Closing an energy window from both sides: 11 electrons in 8 orbitals of NiH₃ with its Ni–H2, Ni–H3 and Ni–H4 bonds stretched to 3.20 Å

NiH₃, trigonal planar at the metal, with its Ni–H2, Ni–H3 and Ni–H4 bonds stretched from 1.52 to 3.20 Å. It lies in the xz plane. We keep 11 electrons in 8 localized ROHF/def2-SVP orbitals of the doublet, and freeze the other 20. Filled in the mean field: 1 = d(Ni), 2 = dxy(Ni), 3 = d′(Ni), 4 = σ(Ni–H3), 5 = σ(Ni–H4). Half filled: 6 = s(H2). Empty: 7 = dxz(Ni), 8 = σ*(H3–Ni–H4).

H = Σ h_pq E_pq + ½ Σ (pq|rs)(E_pq E_rs − δ_qr E_ps), where E_pq = a_p†a_q + b_p†b_q, and a and b annihilate up and down electrons. Our bounds are for this finite model, defined by these rounded integrals, with h_pq = h_qp, (pq|rs) = (qp|rs) = (rs|pq) and all others zero. Repulsion integrals under 4 were replaced by their mean field. All energies are in millihartree.
h11 = −6760, h22 = −6717, h33 = −6638, h44 = −2498, h55 = −2498, h66 = −2024, h77 = −6531, h88 = −2510, h13 = 52, h14 = 2, h15 = 2, h16 = 44, h18 = −32, h34 = −3, h35 = −3, h36 = 20, h38 = 49, h45 = −344, h46 = −8, h47 = 252, h48 = 455, h56 = −8, h57 = −252, h58 = 455, h68 = 15
(11|11) = 1046, (11|22) = 956, (11|33) = 941, (11|44) = 243, (11|55) = 243, (11|66) = 168, (11|77) = 958, (11|88) = 253, (22|22) = 1028, (22|33) = 969, (22|44) = 242, (22|55) = 242, (22|66) = 165, (22|77) = 916, (22|88) = 253, (33|33) = 1020, (33|44) = 241, (33|55) = 241, (33|66) = 166, (33|77) = 901, (33|88) = 252, (44|44) = 340, (44|55) = 150, (44|66) = 119, (44|77) = 243, (44|88) = 256, (55|55) = 340, (55|66) = 119, (55|77) = 243, (55|88) = 256, (66|66) = 616, (66|77) = 167, (66|88) = 128, (77|77) = 959, (77|88) = 253, (88|88) = 278
(12|12) = 40, (13|13) = 46, (17|17) = 21, (23|23) = 27, (27|27) = 38, (37|37) = 43, (45|45) = 17, (47|47) = 6, (48|48) = 100, (57|57) = 6, (58|58) = 100, (68|68) = 4, (78|78) = 6
(11|16) = −10, (11|18) = 7, (11|36) = −4, (11|38) = −10, (11|45) = 53, (11|47) = −44, (11|48) = −75, (11|57) = 44, (11|58) = −75, (22|13) = −21, (22|16) = −9, (22|18) = 7, (22|36) = −4, (22|38) = −10, (22|45) = 53, (22|47) = −42, (22|48) = −75, (22|57) = 42, (22|58) = −75, (33|16) = −9, (33|18) = 6, (33|36) = −5, (33|38) = −10, (33|45) = 53, (33|47) = −41, (33|48) = −75, (33|57) = 41, (33|58) = −75, (44|45) = −13, (44|46) = −16, (44|47) = 7, (44|48) = 92, (44|58) = −50, (44|68) = −9, (44|78) = 14, (55|45) = −13, (55|48) = −50, (55|56) = −16, (55|57) = −7, (55|58) = 92, (55|68) = −9, (55|78) = −14, (66|45) = 17, (66|46) = 24, (66|48) = −20, (66|56) = 24, (66|58) = −20, (66|68) = 38, (77|16) = −9, (77|18) = 6, (77|36) = −4, (77|38) = −10, (77|45) = 51, (77|47) = −44, (77|48) = −73, (77|57) = 44, (77|58) = −73, (88|45) = −16, (88|46) = −7, (88|48) = 28, (88|56) = −7, (88|58) = 28, (88|68) = −10
(12|23) = 10, (45|47) = −6, (45|48) = −25, (45|57) = 6, (45|58) = −25, (45|68) = 4, (46|48) = −10, (46|58) = 4, (47|48) = 14, (48|56) = 4, (48|58) = −26, (48|68) = −5, (48|78) = 12, (56|58) = −10, (57|58) = −14, (58|68) = −5, (58|78) = −12

We want a narrow window on the energy E of the lowest doublet. Is the lower bound or the trial state more at fault? The variational 2-RDM (two-electron reduced density matrix) lower bound, or bootstrap, is a semidefinite program. Its unknowns are the one- and two-body moments (expectation values), and it minimizes ⟨H⟩ under conditions that the true state meets. The moments that it finds, the minimizer, need not be those of any state. They can be taken real, and averaged over spin rotations and the changes of orbitals' signs that leave H unchanged. For an open shell, averaging over rotations makes the program smaller but the bound weaker. We start with the sum rules ⟨N⟩ = 11, ⟨E_pq N⟩ = 11⟨E_pq⟩ and ⟨S²⟩ = ¾, and with ⟨O†O⟩ ≥ 0 for every O that removes two electrons (the P condition), adds two (Q) or moves one (G). At each step we try further conditions, going on to larger ones, up to a limit, if none gains much. We shortlist them by their results, and from that list keep the cheapest that gains at least two thirds as much as the best. We then try some larger trial states, and take the smallest that would gain more than that condition did. As if full CI were out of reach, we allow at most 856 coefficients.

For orbital 1, say, α1 = a1†a1, β1 = b1†b1, α1′ = 1 − α1, n1 = E11, m1 = 2 − n1, q1 = n1 − 1, S1 is its spin, and z1 and s1 project on zero and single occupation. A configuration lists the number of electrons in each orbital. The upper bound comes from a cheap configuration-interaction (CI) trial state, here CI in the configurations 22112111, 22121111, 22111112, 22122110, 22112210, 22122101 and 22111121, at −29588.930. Its main configurations, with their weights rounded down, are 22112111 43.3%, 22121111 39.6%, 22111112 14.6%, 22112210 1.0%, 22111121 0.67%, 22122101 0.58%. We start from the minimizer's likeliest configuration, and add others, now and later, in order of their gains in perturbation theory. Numbers are computed in floating point unless they are called proved. Proved bounds are rounded outwards. Unproved energies and gains can be off by 1 in their last digit, as we round them so that they add up. Working uses the printed numbers, an expectation value given without working uses the unrounded moments, and a 0 may be a small number rounded.

Step 1. P, Q and G give −29615.369, which leaves a gap of 26.439. We show a few of the moments, rounded, in units of 10⁻⁴. We mostly pick ones that differ a lot from the trial state's, or that a test below depends on.
moment | meaning | trial state | minimizer
q8 | excess electrons in σ*(H3–Ni–H4) | 1359 | −886
m4q8 | holes in σ(Ni–H3) times excess electrons in σ*(H3–Ni–H4) | 1360 | 2149
S3·S6 | spin correlation of d′(Ni) and s(H2) | −2054 | 74
S6·S7 | spin correlation of s(H2) and dxz(Ni) | −2620 | −403
S6·S8 | spin correlation of s(H2) and σ*(H3–Ni–H4) | −2244 | −3648
E84² | a pair from σ(Ni–H3) to σ*(H3–Ni–H4) | 0 | −1856
E85² | a pair from σ(Ni–H4) to σ*(H3–Ni–H4) | 0 | −1856
Against the trial state, the minimizer changes the terms of H that move no electrons by +33.50. Among the others, it saves most on moving a pair from σ(Ni–H3) to σ*(H3–Ni–H4) (−18.56), then a pair from σ(Ni–H4) to σ*(H3–Ni–H4) (−18.56), then an electron from s(H2) to σ*(H3–Ni–H4) (−13.04).

Erdahl's T1 condition is ⟨O†O + OO†⟩ ≥ 0 for any sum O of products of three annihilators. The three-body terms cancel. T2 is like T1, but for products of a creator followed by two annihilators. The negative eigenvalues of the whole T1 matrix, over spin orbitals, add up to −24026 in those units, with most weight on products of the orbitals 468 (9%), 568 (9%), 368 (4%) and 668 (4%). Those of T2 add up to −124249, led by 8†68 (3%), 7†68 (3%), 6†48 (2%) and 6†58 (2%).

To find the numbered tests, we scan thousands of simple inequalities at the minimizer, and pick a few that it breaks, favouring short ones with a large estimated gain.

(1) X = α6 + α8 − α4′ − α5′ takes integer values, so X(X − 1) ≥ 0.
⟨½X(X − 1)⟩ = ⟨α4′ + α5′ + α4′α5′ − α4′α6 − α4′α8 − α5′α6 − α5′α8 + α6α8⟩ = 2579 + 2579 + 528 − 2049 − 1648 − 2049 − 1648 + 1083 = −625, which is impossible. The trial state gives 1549.

(2) X = m4 + m5 − q6 − q8 − 1, or 5 less the electrons in σ(Ni–H3), σ(Ni–H4), s(H2) and σ*(H3–Ni–H4), takes integer values, so X² ≥ X.
⟨X⟩ = ⟨m4 + m5 − q6 − q8 − 1⟩ = 5159 + 5159 − 289 − (−886) − 10000 = 915
⟨X²⟩ = ⟨3 − m4 − m5 + 2 q6 + 2 q8 + 2 z4 + 2 z5 − s6 − s8 + 2 m4m5 − 2 m4q6 − 2 m4q8 − 2 m5q6 − 2 m5q8 + 2 q6q8⟩ = 30000 − 5159 − 5159 + 2(289) + 2(−886) + 2(443) + 2(443) − 9579 − 4725 + 2(2315) − 2(283) − 2(2149) − 2(283) − 2(2149) + 2(−209) = 440
⟨½X(X − 1)⟩ = ½(440) − ½(915) = −237.5, which is impossible. The trial state gives 58. Mixing in 237.5/295.5 ≈ 80% of the trial state would repair it, so alone it can close at most that much of the gap.

Braces limit O to some orbitals. Three sets in braces give the orbitals for each of O's three factors. Doublet or quartet limits O to that spin. We can ask that a few orbitals have a positive reduced density matrix, with only the electron numbers and spins that the other orbitals can complete. Its higher moments are new unknowns, shared with any other condition on those orbitals.
A condition's cost is its number of Lagrange multipliers: one for an equation or inequality, and r(r + 1)/2 for each spin block with r rows, which makes 6304 for P, Q and G. Its least eigenvalue is that of its matrix at the current minimizer, in the moments' units, with a row for each distinct product of operators. Its gain is the rise in the bound when we add it and solve again. A density matrix has a row for each allowed state. Higher moments are chosen to make the least eigenvalue as large as possible, even where kept conditions share them.
To search for good orbitals for a type of condition, we estimate the gains of many choices, solve with up to three of the most promising, and list the best. Other candidates may just take the orbitals of a numbered test. In all we solve with 8 conditions, and list 6.
condition | cost | least eigenvalue | gain
(2) alone | 1 | – | 0.673
quartet T2 on {3,4,5,7,8}†{4,8}{6,8} | 120 | −551 | 0.395
density matrices of {4,5,6} and {4,5,8} | 208 | −14 | 1.015
T2 on {3,6,8} | 423 | −407 | 0.150
density matrix of {4,5,6,8} | 847 | −15 | 4.875
T1 on {4,5,6,7,8} | 875 | −1252 | 7.244
We keep the density matrix of {4,5,6,8}, and the gap falls to 21.564.

We can also lower the upper bound. The trial state has 26 coefficients, one for each spin-adapted configuration, and we try some with more.
trial state | coefficients | fall in energy
the same CI with 22121210 and 22111211 added | 33 | 6.311
the same CI with 22121210, 22111211, 22112012, 22121012, 22121102, 22112102, 22102121 and 22120121 added | 45 | 10.901
multireference CISD (up to two electrons moved from 22112111 or 22121111) | 684 | 12.865
CI with at most three singly occupied orbitals | 728 | −30.808
We move to the same CI with 22121210 and 22111211 added, at −29595.241, and the gap falls to 15.253.

Step 2. The unit is now 10⁻³.
moment | meaning | trial state | minimizer
s8 | σ*(H3–Ni–H4) singly occupied | 822 | 603
S7·S8 | spin correlation of dxz(Ni) and σ*(H3–Ni–H4) | −211 | −16
E84² | a pair from σ(Ni–H3) to σ*(H3–Ni–H4) | 0 | −106
E74q3 | an electron from σ(Ni–H3) to dxz(Ni), times excess electrons in d′(Ni) | 0 | 45
E74E38 | electrons from σ(Ni–H3) to dxz(Ni) and from σ*(H3–Ni–H4) to d′(Ni) | 0 | 304

The negative eigenvalues of T1 add up to −2218, led by 468 (5%), 568 (5%), 367 (5%) and 478 (5%). Those of T2 add up to −11878, led by 8†37 (2%), 7†48 (2%), 7†58 (2%) and 4†37 (1%).

(3) This tests the amplitude for moving two electrons from σ(Ni–H3) and σ*(H3–Ni–H4) to d′(Ni) and dxz(Ni) with the T2 operators u = b4†a3b3, v = b7†a3b3 and w = b7†a3b8, writing (u,v) for ⟨u†v + vu†⟩.
(u,u) = ⟨α3β3β4′ + α3′β3′β4⟩ = ⟨1 − α3 − β3 − β4′ + α3β3 + α3β4′ + β3β4′⟩ = 1000 − 519 − 519 − 268 + 39 + 95 + 183 = 11
(v,v) = ⟨α3β3β7′ + α3′β3′β7⟩ = ⟨β7 + α3β3 − α3β7 − β3β7⟩ = 547 + 39 − 213 − 360 = 13
(w,w) = ⟨α3β7′β8 + α3′β7β8′⟩ = ⟨β7 − α3β7 + α3β8 − β7β8⟩ = 547 − 213 + 320 − 268 = 386
(u,v) = ⟨b7†b4 − b7†b4α3 − b7†b4β3⟩ = −22 − (−5) − 6 = −23
(u,w) = ⟨b3†b7†b8b4⟩ = −101
(v,w) = ⟨b8†b3α3 − b8†b3β7⟩ = 37 − 33 = 4
For O = 5u + 3v + w, (O,O) = 25(11) + 9(13) + 386 + 30(−23) + 10(−101) + 6(4) = −898, which is impossible. The trial state gives 488. So alone it can close at most 898/1386 ≈ 65% of the gap.

We solve with 11 conditions, and list 7.
condition | cost | least eigenvalue | gain
(3) alone | 1 | – | 0.112
T1 on {4,5,7,8} | 220 | −92 | 1.685
T1 on {4,5,7}{4,5,7}{3,5,7,8} | 379 | −129 | 1.997
quartet T1 on {1,3,4,5,6,7,8} | 630 | −67 | 0.523
quartet T2 on {4,5,7,8}†{3,5,6,7}{4,5,6,7} | 820 | −83 | 0.898
density matrix of {3,4,7,8} | 847 | −2.4 | 1.784
T1 on {4,5,6,7,8} | 875 | −110 | 3.417
We keep T1 on {4,5,6,7,8}, and the gap falls to 11.836.

trial state | coefficients | fall in energy
CI with a fixed number of electrons in each group of orbitals (3 in {1,3}, 2 in {2}, 3 in {4,7}, 2 in {5,8}, 1 in {6}) | 36 | −59.905
the same CI with 22121012, 22112012, 22121102, 22112102, 22120121, 22102121, 22122200, 22110122 and 22101122 added | 50 | 5.504
CISD (up to two electrons moved from 22121111) | 540 | 6.516
multireference CISD (up to two electrons moved from 22121111, 22112111 or 22111112) | 756 | 6.556
We move to the same CI with 22121012, 22112012, 22121102, 22112102, 22120121, 22102121, 22122200, 22110122 and 22101122 added, at −29600.745, and the gap falls to 6.332.

Step 3. The unit is now 10⁻⁴.
moment | meaning | trial state | minimizer
S6·S7 | spin correlation of s(H2) and dxz(Ni) | 1141 | −916
S7·S8 | spin correlation of dxz(Ni) and σ*(H3–Ni–H4) | −2388 | −666
E84² | a pair from σ(Ni–H3) to σ*(H3–Ni–H4) | 0 | −809
E85² | a pair from σ(Ni–H4) to σ*(H3–Ni–H4) | 0 | −809
E34E78 | electrons from σ(Ni–H3) to d′(Ni) and from σ*(H3–Ni–H4) to dxz(Ni) | 0 | −4178
Against the trial state, the minimizer changes the terms of H that move no electrons by +6.76. Among the others, it saves most on moving a pair from σ(Ni–H3) to σ*(H3–Ni–H4) (−8.09), then a pair from σ(Ni–H4) to σ*(H3–Ni–H4) (−8.09), then an electron from d′(Ni) to σ*(H3–Ni–H4) (−3.19).

The negative eigenvalues of T1 add up to −19762, led by 468 (8%), 568 (8%), 337 (7%) and 367 (7%). Those of T2 add up to −103719, led by 8†37 (3%), 3†68 (2%), 8†36 (2%) and 8†38 (2%).

(4) This tests the amplitude for moving two electrons from σ(Ni–H3) and σ*(H3–Ni–H4) to d′(Ni) and dxz(Ni) with the T2 operators u = b4†a3b3, v = a7†a3a8 and w = b7†a3b8.
(u,u) = ⟨α3β3β4′ + α3′β3′β4⟩ = ⟨1 − α3 − β3 − β4′ + α3β3 + α3β4′ + β3β4′⟩ = 46
(v,v) = ⟨α3α7′α8 + α3′α7α8′⟩ = ⟨α7 − α3α7 + α3α8 − α7α8⟩ = 737
(w,w) = ⟨α3β7′β8 + α3′β7β8′⟩ = ⟨β7 − α3β7 + α3β8 − β7β8⟩ = 4173
(u,v) = ⟨a7†b3†b4a8⟩ = −695
(u,w) = ⟨b3†b7†b8b4⟩ = −1394
(v,w) = ⟨a7†b8†b7a8⟩ = 444
For O = 5u + 2v + w, (O,O) = 25(46) + 4(737) + 4173 + 20(−695) + 10(−1394) + 4(444) = −17793, which is impossible. The trial state gives 17790.

We solve with 9 conditions, and list 6.
condition | cost | least eigenvalue | gain
T2 on {4,7}†{3}{3,8} | 24 | −737 | 0.300
T1 on {4,5,7}{4,5,7}{3,5,7,8} | 379 | −1099 | 0.853
density matrices of {3,4,7}, {3,5,7}, {3,6,8} and {3,7,8} | 416 | −36 | 0.679
T2 on {3,5,7} | 423 | −146 | 0.076
quartet T2 on {6,8}†{3,5,6,7,8}{4,5,6,7,8} | 465 | −1092 | 0.687
T1 on {3,5,8}{4,6,8}{3,4,5,6,7} | 1602 | −1184 | 1.404
We keep T1 on {3,5,8}{4,6,8}{3,4,5,6,7}, and the gap falls to 4.928.

trial state | coefficients | fall in energy
the same CI with 22221110 and 22212110 added | 54 | 0.277
the same CI with 22221110, 22212110, 22111220, 22120211, 22102211, 22211111, 22122002, 22120220 and 22102220 added | 68 | 0.715
multireference CISD (up to two electrons moved from 22121111 or 22112111) | 684 | 1.050
multireference CISD (up to two electrons moved from 22121111, 22112111 or 22111112) | 756 | 1.052
The condition gained more, so the trial state stays.

Step 4.
moment | meaning | trial state | minimizer
q3q7 | excess electrons in d′(Ni) times excess electrons in dxz(Ni) | 0 | 560
S3·S6 | spin correlation of d′(Ni) and s(H2) | 1291 | −534
S6·S7 | spin correlation of s(H2) and dxz(Ni) | 1141 | −611
E84² | a pair from σ(Ni–H3) to σ*(H3–Ni–H4) | 0 | −863
E83E75 | electrons from d′(Ni) to σ*(H3–Ni–H4) and from σ(Ni–H4) to dxz(Ni) | 0 | −2665

The negative eigenvalues of T1 add up to −6048, led by 667 (12%), 678 (6%), 467 (5%) and 346 (4%). Those of T2 add up to −50147, led by 6†67 (2%), 7†33 (2%), 8†68 (2%) and 8†36 (2%).

(5) This tests the amplitude for moving two electrons from d′(Ni) and σ(Ni–H4) to dxz(Ni) and σ*(H3–Ni–H4) with the T2 operators u = b7†a3b3, v = b4†b3a8 and w = b5†b3a8.
(u,u) = ⟨α3β3β7′ + α3′β3′β7⟩ = ⟨β7 + α3β3 − α3β7 − β3β7⟩ = 54
(v,v) = ⟨β3β4′α8 + β3′β4α8′⟩ = ⟨1 − β3 − β4′ − α8 + β3β4′ + β3α8 + β4′α8⟩ = 4059
(w,w) = ⟨β3β5′α8 + β3′β5α8′⟩ = ⟨1 − β3 − β5′ − α8 + β3β5′ + β3α8 + β5′α8⟩ = 4132
(u,v) = ⟨a8†b7†b4a3⟩ = 692
(u,w) = ⟨a8†b7†b5a3⟩ = −863
(v,w) = ⟨b5†b4 − b5†b4β3 − b5†b4α8⟩ = −619
For O = 8u − v + w, (O,O) = 64(54) + 4059 + 4132 − 16(692) + 16(−863) − 2(−619) = −11995, which is impossible. The trial state gives 10216. So alone it can close at most 11995/22211 ≈ 54% of the gap.

We solve with 23 conditions, and list 9. From a long list like this one we also drop some at random, but never the best of all.
condition | cost | least eigenvalue | gain
(5) alone | 1 | – | 0.066
(5) with any coefficients | 6 | −196 | 0.077
T1 on {4,5,7}{4,5,7}{3,5,7,8} | 379 | −13 | 0.005
density matrix of {3,4,7,8} | 847 | −8.9 | 0.612
density matrices of {3,4,5,7} and {3,4,7,8} | 1694 | −9.0 | 0.681
quartet T2 on {3,4,5,6,7,8}†{3,5,6,8}{4,5,6,8} | 1830 | −474 | 0.168
T1 on {3,4,5,6}{4,5,6,8}{4,5,7,8} | 1921 | −397 | 0.360
T1 on {4,5,6,8}{4,5,7,8}{1,2,3,5,6,7,8} | 6815 | −486 | 0.720
T1 on {1,3,4,5,6,7,8} | 6958 | −505 | 0.836
The last addition has cut the gain of T1 on {4,5,7}{4,5,7}{3,5,7,8} from 0.853 to 0.005. We keep the density matrix of {3,4,7,8}, and the gap falls to 4.316.

trial state | coefficients | fall in energy
the same CI with 22221110 and 22212110 added | 54 | 0.277
the same CI with 22221110, 22212110, 22111220, 22120211 and 22102211 added | 60 | 0.588
multireference CISD (up to two electrons moved from 22121111 or 22112111) | 684 | 1.050
multireference CISD (up to two electrons moved from 22121111, 22112111 or 22111112) | 756 | 1.052
We move to multireference CISD (up to two electrons moved from 22121111 or 22112111), at −29601.795, and the gap falls to 3.266.

Step 5.
moment | meaning | trial state | minimizer
S3·S6 | spin correlation of d′(Ni) and s(H2) | 1340 | −1588
S6·S7 | spin correlation of s(H2) and dxz(Ni) | 1200 | −1233
S7·S8 | spin correlation of dxz(Ni) and σ*(H3–Ni–H4) | −2395 | −731
E84² | a pair from σ(Ni–H3) to σ*(H3–Ni–H4) | −36 | −802
E85² | a pair from σ(Ni–H4) to σ*(H3–Ni–H4) | −36 | −796
Against the trial state, the minimizer changes the terms of H that move no electrons by +4.84. Among the others, it saves most on moving a pair from σ(Ni–H3) to σ*(H3–Ni–H4) (−7.66), then a pair from σ(Ni–H4) to σ*(H3–Ni–H4) (−7.60), then two electrons from σ(Ni–H3) and σ(Ni–H4) to σ*(H3–Ni–H4) (−2.61).

The negative eigenvalues of T1 add up to −4111, led by 667 (18%), 366 (6%), 358 (5%) and 158 (4%). Those of T2 add up to −39151, led by 6†67 (3%), 6†36 (3%), 6†68 (2%) and 6†58 (2%).

(6) While s(H2) holds one electron, the other orbitals have spin 0 or 1, to make ½ in all. Then S6·S = ½(S² + S6² − (S − S6)²) is ¾ or −¼. So S6·S ≥ −¼ s6.
⟨S6·S⟩ = ⟨¾ s6 + S1·S6 + S2·S6 + S3·S6 + S4·S6 + S5·S6 + S6·S7 + S6·S8⟩ = ¾(9569) + (−706) + (−176) + (−1588) + (−2344) + (−2329) + (−1233) + (−3212) ≈ −4411
⟨¼ s6 + S6·S⟩ = ¼(9569) + (−4411) ≈ −2019, which is impossible. The trial state gives 2647. So alone it can close at most 2019/4666 ≈ 43% of the gap.

We solve with 8 conditions, and list 7.
condition | cost | least eigenvalue | gain
(6) alone | 1 | – | 0.040
(6) for every choice of orbitals | 8 | – | 0.040
density matrices of {1,3,6}, {1,6,8}, {3,5,7} and {3,6,8} | 416 | −8.5 | 0.160
quartet T1 | 1596 | −113 | 0.026
T1 on {3,4,5,6,7,8} | 2695 | −291 | 0.348
T1 on {1,3,4,5,6,7,8} | 6958 | −485 | 0.646
T2 on {1,3,4,6,8} | 9150 | −279 | 0.146
We keep T1 on {1,3,4,5,6,7,8}, and the gap falls to 2.620.

trial state | coefficients | fall in energy
the same CI with 22100222, 20122220 and 02122220 added | 687 | 0.003
the same CI with 22100222, 20122220, 02122220, 20122022, 12110222 and 12101222 added | 692 | 0.004
multireference CISD (up to two electrons moved from 22121111, 22112111 or 22111112) | 756 | 0.002
The condition gained more, so the trial state stays.

We stop here, at our limit of five steps.

T2′ extends T2 by letting each of its two squares add its own single annihilators, on any of the same orbitals, to O.
These five additions cost 11129. Leaving out each addition in turn would lose 0.995, 0.000, 0.000, 0.422 and 0.646. So T1 on {3,5,8}{4,6,8}{3,4,5,6,7}, for one, could now be dropped. For comparison, with the last trial state, P, Q and G would leave 3.954 with all of T1 at a cost of 15792, or 1.654 with all of T2′ at a cost of 164856.

For the member of the multiplet with Sz = S, which S₊ annihilates, instead of the average over rotations, P, Q and G alone would cost 18200 and leave an energy gap of 10.449.

For the conditions that we kept, the Lagrange multipliers write H as a constant plus terms with nonnegative expectation values (a sum-of-squares certificate, too long to print). Rounding them and the trial state, checking in exact arithmetic and rounding the result outwards proves −29604.415 ≤ E ≤ −29601.794.
Evaluating the certificate in the trial state shows where the remaining gap is, rounded so as to add up: 0.368 in Q, 0.614 in G, 0.589 in the density matrix of {4,5,6,8}, 0.173 in the density matrix of {3,4,7,8} and 0.876 in T1 on {1,3,4,5,6,7,8}. The other conditions have under 0.001 each. Full CI, which is affordable here, gives −29601.799, so 0.004 of the gap is the trial state's own error.